13 repelling beads joined by 15 springs into two beads bridged by strands of 2, 3, 5 and 5 springs

Classical beads a to m move in three dimensions. Each of the springs ab, ai, bc, cd, cg, cm, de, ef, eh, ej, fg, hi, jk, kl, lm has the energy r²/2, and each of the 78 pairs of beads adds 1/r, r being their distance. Springs can cross. Enclose the lowest energy E₀.

Bounds are rounded outwards (lower ones down, upper ones up), the best c down, and energies in other dimensions up. Unless stated otherwise, gaps come from the printed bounds.

For any w > 0, 1/r ≥ m(w) − wr²/2 with m = (3/2)w^(1/3), and equality at w = 1/r³. Giving each pair a weight w leaves Σ m(w) plus a quadratic form in the positions, with the matrix Ω = L − L(w), where L is the springs' graph Laplacian and L(w) that of the weights. So Ω ⪰ 0 proves E₀ ≥ Σ m(w).

Equal weights. The degrees are 2, 2, 4, 2, 4, 2, 2, 2, 2, 2, 2, 2, 2, and det(λ − L) = λ(λ² − 3λ + 1)(λ² − 5λ + 5)(λ⁴ − 10λ³ + 31λ² − 36λ + 13)(λ⁴ − 12λ³ + 49λ² − 78λ + 37). Its lowest nonzero root, 0.382, must cover the eigenvalue 13w of L(w), so w = 0.02938 (rounded down) and E₀ ≥ 36.10.

Paths. There are 15, 23, 26, 12, 2 pairs at graph distances D = 1, 2, 3, 4, 5. Try w = c/D³. By Cauchy–Schwarz a pair's r² is at most D times the sum of r² along a shortest path, so it loads each spring there by c/D², shared equally among such paths. The loads, divided by c, are
bc cm eh ej: 1 + 4/4 + 7/9 + 5/16 + 1/25 = 3.1303
cd de: 1 + 4/4 + 6/9 + 2/16 = 2.7917
cg ef: 1 + 4/4 + 4/9 + 2/16 = 2.5694
ab hi jk lm: 1 + 2/4 + 5/9 + 3/16 + 1/25 = 2.2831
fg: 1 + 2/4 + 4/9 + 2/16 = 2.0694
ai kl: 1 + 2/4 + 3/9 + 3/16 + 1/25 = 2.0608
Loads up to 1 keep Ω ⪰ 0, so c ≈ 0.3195. The unrounded c gives m ≈ 1.0254, 0.5127, 0.3418, 0.2564, 0.2051 and E₀ ≥ 39.54. Testing Ω directly allows c = 0.4327, for 43.75.

Free weights. E is convex in the Gram matrix of the beads, so its minimum in 12 dimensions is easy to find, and its unrounded distances give the best w, here rounded down.
pairs | D | r | w | m | r in 3D
ab hi jk lm | 1 | 1.381 | 0.379 | 1.0855 | 1.39
ai kl | 1 | 1.317 | 0.438 | 1.1392 | 1.33
bc cm eh ej | 1 | 1.630 | 0.23 | 0.9190 | 1.64
cd de | 1 | 1.330 | 0.424 | 1.1269 | 1.28
cg ef | 1 | 1.459 | 0.322 | 1.0281 | 1.46
fg | 1 | 1.299 | 0.456 | 1.1546 | 1.31
ac cl ei ek | 2 | 2.799 | 0.0456 | 0.5359 | 2.81
ah bi jl km | 2 | 2.388 | 0.0734 | 0.6280 | 2.41
bd dh dj dm | 2 | 2.229 | 0.0903 | 0.6730 | 2.13
bg fh fj gm | 2 | 2.542 | 0.0608 | 0.5898 | 2.53
bm hj | 2 | 3.011 | 0.0366 | 0.4980 | 3.09
ce | 2 | 2.377 | 0.0744 | 0.6309 | 2.44
cf eg | 2 | 2.284 | 0.0839 | 0.6567 | 2.31
df dg | 2 | 1.851 | 0.157 | 0.8092 | 1.87
ad di dk dl | 3 | 2.871 | 0.0422 | 0.5222 | 2.74
ae ci ck el | 3 | 3.311 | 0.0275 | 0.4528 | 3.33
ag fi fk gl | 3 | 3.432 | 0.0247 | 0.4368 | 3.40
am bl hk ij | 3 | 4.170 | 0.0137 | 0.3589 | 4.26
be ch cj em | 3 | 3.083 | 0.0341 | 0.4864 | 3.13
bf fm gh gj | 3 | 3.194 | 0.0306 | 0.4692 | 3.20
bh jm | 3 | 2.881 | 0.0418 | 0.5206 | 2.93
af fl gi gk | 4 | 3.673 | 0.0201 | 0.4078 | 3.65
aj bk hl im | 4 | 4.602 | 0.0102 | 0.3253 | 4.70
al ik | 4 | 5.141 | 0.00735 | 0.2916 | 5.26
bj hm | 4 | 4.167 | 0.0138 | 0.3598 | 4.26
ak il | 5 | 5.307 | 0.00668 | 0.2825 | 5.42
Ω has the diagonal 0.912, 0.986, 2.421, 0.308, 2.421, 0.709, 0.709, 0.986, 0.912, 0.986, 0.912, 0.912, 0.986, and exact elimination finds only the positive pivots 0.912, 0.563, 1.45, 0.158, 0.509, 0.464, 0.009, 0.495, 0.003, 0.160, 0.01, 0.01. So E₀ ≥ 46.773. Weights of 14 digits (0.02 s) give 46.804, and with the best of 150 descents in 3D,
46.804 ≤ E₀ ≤ 46.823.

Relative to the upper bound, the gap is 23% with equal weights, 16% with paths, 6.6% with the best c and 0.041% with free weights. The relaxed optimum spans 4 dimensions (numerically), with Σx² = 35.5, 13.7, 7.41, 0.590 along its principal axes. The trial has Σx² = 37.2, 14.2, 6.73. Of the gap, from unrounded values, 4.2% is the quadratic form Ω, and the tangents lose 95.8%, led by the rows of bd (29.1%), ad (23.2%) and cd (15.3%). The best energies found in 1D (70.458) and in 2D (48.217) obey the same bound.